Proving Temple's hypothesis for ¹A′, ³A′ and ³A″ in He₂H³⁺ (triangle with sides R and 3R/2 at 90°, R = 1.25 bohr)

Two electrons move in the continuum around fixed nuclei: He(1) is a distance R from He(2) and H is 3R/2 from it, at an angle of 90°, where R = 1.25. In atomic units Ĥ = h₁ + h₂ + 1/r₁₂, with h = −∇²/2 − 2/r_He(1) − 2/r_He(2) − 1/r_H. Energies omit the nuclear repulsion, 4/1.25 + 2/1.875 + 2/2.253 ≈ 5.154. The point group is Cs, with He(1) at (0.84, 0, 0), He(2) at (−0.28, −0.56, 0) and H at (−1.12, 1.12, 0). In each of the sectors ¹A′ (totally symmetric), ³A′ and ³A″ (transforming like z), the levels are E₀ ≤ E₁ ≤ …, with each multiplet counted once. How much repulsion must a bound on E₁ keep for Temple's inequality to bound E₀?

Bounds are rounded outwards (lower ones and ρ down, upper ones up). Gaps and widths come from the printed numbers, and the gaps are rounded up.

For a normalized ψ of K symmetrized correlated Gaussians, λ = ⟨Ĥ⟩ is an upper bound and r = (Ĥ − λ)ψ is the residual. If λ < ρ ≤ E₁, then (Ĥ − E₀)(Ĥ − ρ) ≥ 0, which gives Temple's E₀ ≥ λ − ‖r‖²/(ρ − λ). Even with half its kinetic energy, h is certified to stay above −6.7. So with T the electrons' kinetic energy and any s > 0, Ĥ + c ≥ (T + s)/2 for c = 13.4 + s/2. Dividing the product by Ĥ + c discounts the residual's short wavelengths, and gives the weighted bound E₀ ≥ λ − μ(ρ + c)/(ρ − λ) for a certified μ ≥ 2⟨r|(T + s)⁻¹|r⟩. Both norms are rounded up far enough to cover the rounding of λ.

The states of h below −0.62 are counted by the eigenvalues above 1 of its Birman–Schwinger kernel. Expanding that in 1950 Sturmians, with a bound on the rest, shows that eigenvalue number 30 is at most 0.964, so there are only 29: 19×a′ + 10×a″. Gaussian orbitals |i⟩ approximate those, and 5×a′ + 2×a″ more, marked °, allow for correlation. Bounds on their residuals prove h ≥ Σ eᵢ|i⟩⟨i| − 0.62(1 − P), where P projects on all 36. These are the main ones used below, with their radius about the centre of charge, their mean inverse distance from each kind of centre (which shows where they sit) and their e:

orbital | √⟨r²⟩ | ⟨1/r_He(1)⟩ | ⟨1/r_He(2)⟩ | ⟨1/r_H⟩ | e
1a′ | 0.936 | 1.46 | 1.56 | 0.51 | −4.482
2a′ | 1.17 | 1.52 | 1.41 | 0.49 | −3.254
3a′ | 1.62 | 0.60 | 0.72 | 1.07 | −2.410
1a″ | 1.65 | 0.71 | 0.74 | 0.47 | −2.080
4a′ | 2.2 | 0.61 | 0.67 | 0.47 | −1.786
5a′ | 2.3 | 0.63 | 0.49 | 0.61 | −1.515
2a″ | 2.5 | 0.50 | 0.48 | 0.45 | −1.301
7a′ | 2.7 | 0.52 | 0.54 | 0.37 | −1.297
3a″ | 2.6 | 0.45 | 0.48 | 0.42 | −1.244
9a′ | 3.3 | 0.37 | 0.41 | 0.43 | −1.150
4a″ | 3.5 | 0.38 | 0.39 | 0.30 | −1.062
8a″ | 4.8 | 0.29 | 0.28 | 0.26 | −0.739
20a′° | 2.7 | 0.75 | 0.97 | 0.55 | −0.463
23a′° | 2.3 | 1.35 | 1.27 | 0.62 | −0.205
11a″° | 2.7 | 0.93 | 0.77 | 0.41 | −0.199
24a′° | 2.6 | 1.14 | 1.40 | 0.41 | −0.098

Without repulsion a configuration has its bare energy, the sum of its e. A state with an electron outside P is only known to lie above −4.482 − 0.62 = −5.102, a ceiling on every bound from these orbitals. Bazley's projection restores part of the repulsion: by Cauchy–Schwarz, 1/r₁₂ is at least the operator that is (Q r₁₂ Q)⁻¹ on a set Q of configurations and 0 elsewhere, so that replacement lowers every level. A bound is set either by an eigenvalue of the matrix inside Q or by something left outside. Q starts from the lowest two configurations. Each later step adds the lowest one outside if that holds the bound down, and otherwise the one that gains most at that step. The first few give a certificate: with their bare energies D on a diagonal and a rounded matrix M ≥ Q r₁₂ Q, completing squares in D + M⁻¹ − x leaves as many negative ones as there are eigenvalues below x. That is done with the exact M⁻¹ and shown rounded, without terms under 0.0005, and rounding M and x can leave it a little below the table's row for the same configurations. The conclusions use each table's last row, and not these short certificates. Each table also shows how far below λ the two bounds on E₀ fall with that ρ, rounded up.

¹A′ has 24·25/2 (a′⊗a′) + 12·13/2 (a″⊗a″) = 378 configurations. With K = 256 (24 s), λ = −7.8880659, ‖r‖² = 0.124, s = 2, c = 14.4 and μ = 8.06×10⁻⁶.

added to Q | its bare energy | ρ set by | ρ | ρ − λ | Temple gap | weighted gap
nothing |  | 1a′ 2a′ | −7.736 | 0.1520659 | 0.816 | 0.0003533
(1a′)² | −4.482 − 4.482 = −8.964 | 1a′ 2a′ | −7.736 | 0.1520659 | 0.816 | 0.0003533
1a′ 2a′ | −4.482 − 3.254 = −7.736 | 1a′ 3a′ | −6.892 | 0.9960659 | 0.125 | 0.0000608
1a′ 3a′ | −4.482 − 2.410 = −6.892 | Q's matrix | −6.739 | 1.1490659 | 0.108 | 0.0000538
1a′ 24a′° | −4.482 − 0.098 = −4.580 | Q's matrix | −6.728 | 1.1600659 | 0.107 | 0.0000534
1a′ 7a′ | −4.482 − 1.297 = −5.779 | Q's matrix | −6.716 | 1.1720659 | 0.106 | 0.0000529
2a′ 23a′° | −3.254 − 0.205 = −3.459 | Q's matrix | −6.709 | 1.1790659 | 0.106 | 0.0000526
all 378 |  | Q's matrix | −6.608 | 1.2800659 | 0.0969 | 0.0000491

Dropping the repulsion already gives ρ > λ. For the first three, with x = −6.741:

rows of M | rows of M⁻¹, to four decimals | diagonal of D + M⁻¹ − x
1.122  −0.012  −0.121 | 0.8980  0.0145  0.0611 | −1.3250
−0.012  1.003  −0.062 | 0.0145  0.9994  0.0355 | 0.0044
−0.121  −0.062  1.793 | 0.0611  0.0355  0.5631 | 0.4121

The quadratic form is about −1.325(v₁ − 0.011v₂ − 0.046v₃)² + 0.415(v₃ + 0.087v₂)² + 0.0014v₂². Outside Q nothing is below (2a′)² at −6.508, so E₁ ≥ −6.741, against the table's −6.739.

³A′ has 24·23/2 (a′⊗a′) + 12·11/2 (a″⊗a″) = 342 configurations. With K = 256 (25 s), λ = −7.026574, ‖r‖² = 0.138, s = 2, c = 14.4 and μ = 8.87×10⁻⁶.

added to Q | its bare energy | ρ set by | ρ | ρ − λ | Temple gap | weighted gap
nothing |  | 1a′ 3a′ | −6.892 | 0.134574 | 1.03 | 0.000495
1a′ 2a′ | −4.482 − 3.254 = −7.736 | 1a′ 3a′ | −6.892 | 0.134574 | 1.03 | 0.000495
1a′ 3a′ | −4.482 − 2.410 = −6.892 | Q's matrix | −6.380 | 0.646574 | 0.214 | 0.000111
3a′ 4a′ | −2.410 − 1.786 = −4.196 | Q's matrix | −6.373 | 0.653574 | 0.212 | 0.000109
1a′ 9a′ | −4.482 − 1.150 = −5.632 | Q's matrix | −6.366 | 0.660574 | 0.209 | 0.000108
2a′ 5a′ | −3.254 − 1.515 = −4.769 | Q's matrix | −6.364 | 0.662574 | 0.209 | 0.000108
3a′ 20a′° | −2.410 − 0.463 = −2.873 | Q's matrix | −6.362 | 0.664574 | 0.208 | 0.000108
all 342 |  | Q's matrix | −6.343 | 0.683574 | 0.202 | 0.000105

Dropping the repulsion already gives ρ > λ. For the first three, with x = −6.374:

rows of M | rows of M⁻¹, to four decimals | diagonal of D + M⁻¹ − x
1.572  −0.043  0.020 | 0.6365  0.0135  −0.0030 | −0.7255
−0.043  1.954  −0.301 | 0.0135  0.5204  0.0540 | 0.0024
0.020  −0.301  2.894 | −0.0030  0.0540  0.3512 | 2.5292

The quadratic form is about 2.529(v₃ − 0.001v₁ + 0.021v₂)² − 0.725(v₁ − 0.019v₂)² + 0.0015v₂². Outside Q nothing is below 1a′ 4a′ at −6.268, so E₁ ≥ −6.374, against the table's −6.373.

³A″ has 24·12 (a′⊗a″) = 288 configurations. With K = 256 (31 s), λ = −5.950811, ‖r‖² = 0.0993, s = 5, c = 15.9 and μ = 3.02×10⁻⁵.

added to Q | its bare energy | ρ set by | ρ | ρ − λ | Temple gap | weighted gap
nothing |  | 1a′ 2a″ | −5.783 | 0.167811 | 0.592 | 0.001821
1a′ 1a″ | −4.482 − 2.080 = −6.562 | 1a′ 2a″ | −5.783 | 0.167811 | 0.592 | 0.001821
1a′ 2a″ | −4.482 − 1.301 = −5.783 | 1a′ 3a″ | −5.726 | 0.224811 | 0.442 | 0.001367
1a′ 3a″ | −4.482 − 1.244 = −5.726 | 1a′ 4a″ | −5.544 | 0.406811 | 0.245 | 0.000769
1a′ 4a″ | −4.482 − 1.062 = −5.544 | Q's matrix | −5.383 | 0.567811 | 0.175 | 0.000560
1a′ 8a″ | −4.482 − 0.739 = −5.221 | Q's matrix | −5.377 | 0.573811 | 0.174 | 0.000554
1a′ 11a″° | −4.482 − 0.199 = −4.681 | Q's matrix | −5.373 | 0.577811 | 0.172 | 0.000551
all 288 |  | Q's matrix | −5.364 | 0.586811 | 0.170 | 0.000543

Dropping the repulsion already gives ρ > λ. For the first three, with x = −5.383:

rows of M | rows of M⁻¹, to four decimals | diagonal of D + M⁻¹ − x
1.818  −0.104  −0.113 | 0.5528  0.0223  0.0235 | −0.6262
−0.104  2.492  0.079 | 0.0223  0.4026  −0.0113 | 0.0026
−0.113  0.079  2.580 | 0.0235  −0.0113  0.3890 | 0.0460

The quadratic form is about −0.626(v₁ − 0.036v₂ − 0.038v₃)² + 0.0469(v₃ − 0.224v₂)² + 0.0010v₂². Outside Q nothing is below 1a′ 4a″ at −5.544, so E₁ ≥ −5.544.

Below, E₀ is enclosed by λ and the smallest gap. Separate Ritz calculations bound E₁ from above. The width of E₀'s enclosure is given relative to the ionization energy (the ion's ground energy, from a separate trial function, less this level's upper bound: −4.480 + 7.888 = 3.408 for ¹A′, −4.480 + 7.026 = 2.546 for ³A′, −4.480 + 5.950 = 1.470 for ³A″).

sector | leading configurations of E₀ → E₁ (uncertified) | E₀ | width | E₁ | E₁ − E₀
¹A′ | (1a′)² (96%) → 1a′ 2a′ (90%) | [−7.8881150, −7.8880659] | 0.0014% | [−6.608, −6.512] | [1.280, 1.377]
³A′ | 1a′ 2a′ (99%) → 1a′ 3a′ (97%) | [−7.026679, −7.026574] | 0.0041% | [−6.343, −6.324] | [0.683, 0.703]
³A″ | 1a′ 1a″ (97%) → 1a′ 2a″ (88%) | [−5.951354, −5.950811] | 0.037% | [−5.364, −5.343] | [0.586, 0.609]

The second Ritz value of ψ's Gaussians, −6.309 in ³A′ and −5.323 in ³A″, is above E₁ and would be a false ρ. The lowest triplet is ³A′, as the same methods give ³A″ ≥ −5.951354.